Lowest level of a polyomino of 19 squares with free and attractive walls

· A B C · · · ·
D E F G H I J K
L M N O P Q R ·
S · · · · · · ·

In the union of these 19 unit squares, a particle has the energy ∫|∇ψ|² + ∮αψ², so that ∂ψ/∂n + αψ = 0 on the boundary. Here α = −2 along the top of D; and α = 0 (free, or Neumann) on every other wall. Bound the lowest eigenvalue λ, in the continuum. Also bound s = ∫ψ² over the wall with α = −2, for the normalized ground state.

Bounds are rounded outwards (lower ones down, upper ones up). Gaps and the bounds on s come from the printed numbers.

A constant ψ gives λ ≤ (−2×1)/19 = −2/19. Along a straight run of squares, the energy per unit probability is at least the lowest level of an interval with the same length and end coefficients.

direction | runs | length | α at the ends | level ≥
along x | ABC | 3 | 0, 0 | 0
along x | DEFGHIJK | 8 | 0, 0 | 0
along x | LMNOPQR | 7 | 0, 0 | 0
along x | S | 1 | 0, 0 | 0
along y | AEM, BFN, CGO | 3 | 0, 0 | 0
along y | DLS | 3 | −2, 0 | −4.001
along y | HP, IQ, JR | 2 | 0, 0 | 0
along y | K | 1 | 0, 0 | 0

No square's two runs are cheaper than D's, so slicing gives λ ≥ −4.001.

From above, try a piecewise bilinear ψ with these corner values:

 ·  1  1  0  0  ·  ·  ·  ·
18  5  1  0  0  0  0  0  0
 2  2  1  0  0  0  0  0  0
 1  1  1  0  0  0  0  0  ·
 0  0  ·  ·  ·  ·  ·  ·  ·

Summed over A to S, ∫|∇ψ|² = (64 + 6 + 0 + 964 + 60 + 6 + 0 + 0 + 0 + 0 + 0 + 6 + 4 + 6 + 0 + 0 + 0 + 0 + 6)/6 = 187 and ∫ψ² = (172 + 12 + 0 + 2080 + 210 + 12 + 0 + 0 + 0 + 0 + 0 + 84 + 58 + 12 + 0 + 0 + 0 + 0 + 12)/36 = 221/3. The integral of ψ² is 439/3 where α = −2. So λ ≤ −317/221 ≤ −1.434.

Hersch's method gives each shared edge its own number p, and adds p∫ψ² over that edge to the energy on one side and −p∫ψ² on the other, which changes nothing in total. Each square then separates into intervals with these Robin coefficients at their ends (α at walls), and λ is at least the lowest square's level. The table gives each interval's two coefficients and its ground state, with rounded constants and coordinates measured within the square, and adds up the exact levels, each rounded down.

square | x ends: ground state | y ends: ground state | level ≥
A | (0, 1.6): cos(1.01x) | (−1.8, 0): cosh(1.88(1−y)) | 1.016 − 3.554 = −2.538
B | (−1.6, 1.6): exp(−1.6x) | (0, 0): 1 | −2.560
C | (−1.6, 0): cosh(1.71(1−x)) | (0.2, 0): cos(0.433(1−y)) | −2.920 + 0.187 = −2.733
D | (0, 2.3): cos(1.12x) | (1.7, −2): cosh(2.01y + 1.2) | 1.250 − 4.024 = −2.774
E | (−2.3, 1.6): cosh(2.31(1−x) + 0.85) | (1.7, 1.8): cos(1.64y − 0.80) | −5.329 + 2.679 = −2.650
F | (−1.6, 1.6): exp(−1.6x) | (0, 0): 1 | −2.560
G | (−1.6, 1.6): exp(−1.6x) | (0, −0.2): cosh(0.463y) | −2.560 − 0.215 = −2.775
H | (−1.6, 1.6): exp(−1.6x) | (0, 0): 1 | −2.560
I | (−1.6, 1.6): exp(−1.6x) | (0, 0): 1 | −2.560
J | (−1.6, 1.5): cosh(1.60(1−x) + 1.7) | (−0.1, 0): cosh(0.322(1−y)) | −2.574 − 0.104 = −2.678
K | (−1.5, 0): cosh(1.62(1−x)) | (0, 0): 1 | −2.631
L | (0, 0.3): cos(0.522x) | (1.5, −1.7): cosh(1.71y + 1.4) | 0.272 − 2.915 = −2.643
M | (−0.3, 1.6): sin(0.752(1−x) + 0.44) | (0, −1.7): cosh(1.80y) | 0.565 − 3.227 = −2.662
N | (−1.6, 1.6): exp(−1.6x) | (0, 0): 1 | −2.560
O | (−1.6, 1.6): exp(−1.6x) | (0, 0): 1 | −2.560
P | (−1.6, 1.6): exp(−1.6x) | (0, 0): 1 | −2.560
Q | (−1.6, 1.5): cosh(1.60(1−x) + 1.7) | (0, 0): 1 | −2.574
R | (−1.5, 0): cosh(1.62(1−x)) | (0, 0.1): cos(0.311y) | −2.631 + 0.096 = −2.535
S | (0, 0): 1 | (0, −1.5): cosh(1.62y) | −2.631

Hence λ ≥ −2.775, set by G. Subdividing tightens this. Each row below uses the optimal p on its grid for the lower bound, and Rayleigh–Ritz with piecewise biquadratic functions for the upper one. Graded parts grow as 1:3:5:… from both ends.

parts per side | numbers p | functions | lower | upper | gap/(−upper) | time
1 | 26 | 101 | −2.760 | −2.433 | 13% | 10 ms
2 equal | 128 | 353 | −2.675 | −2.536 | 5.5% | 20 ms
4 graded | 560 | 1313 | −2.604 | −2.567 | 1.4% | 60 ms
8 graded | 2336 | 5057 | −2.5824 | −2.5728 | 0.37% | 0.2 s
16 graded | 9536 | 19841 | −2.5762 | −2.5737 | 0.097% | 1.3 s

If α = −2 is changed to β, the old ground state shows that the new level is at most −2.5737 + (β + 2)s.

β | lower | upper | hence
−3 | −7.2921 | −7.2861 | s ≤ 4.72
−2.2 | −3.3431 | −3.3383 | s ≤ 3.85
−1.8 | −1.9074 | −1.9035 | s ≥ 3.33
−1 | −0.29499 | −0.29400 | s ≥ 2.27

The best biquadratic trial state has s = 3.59.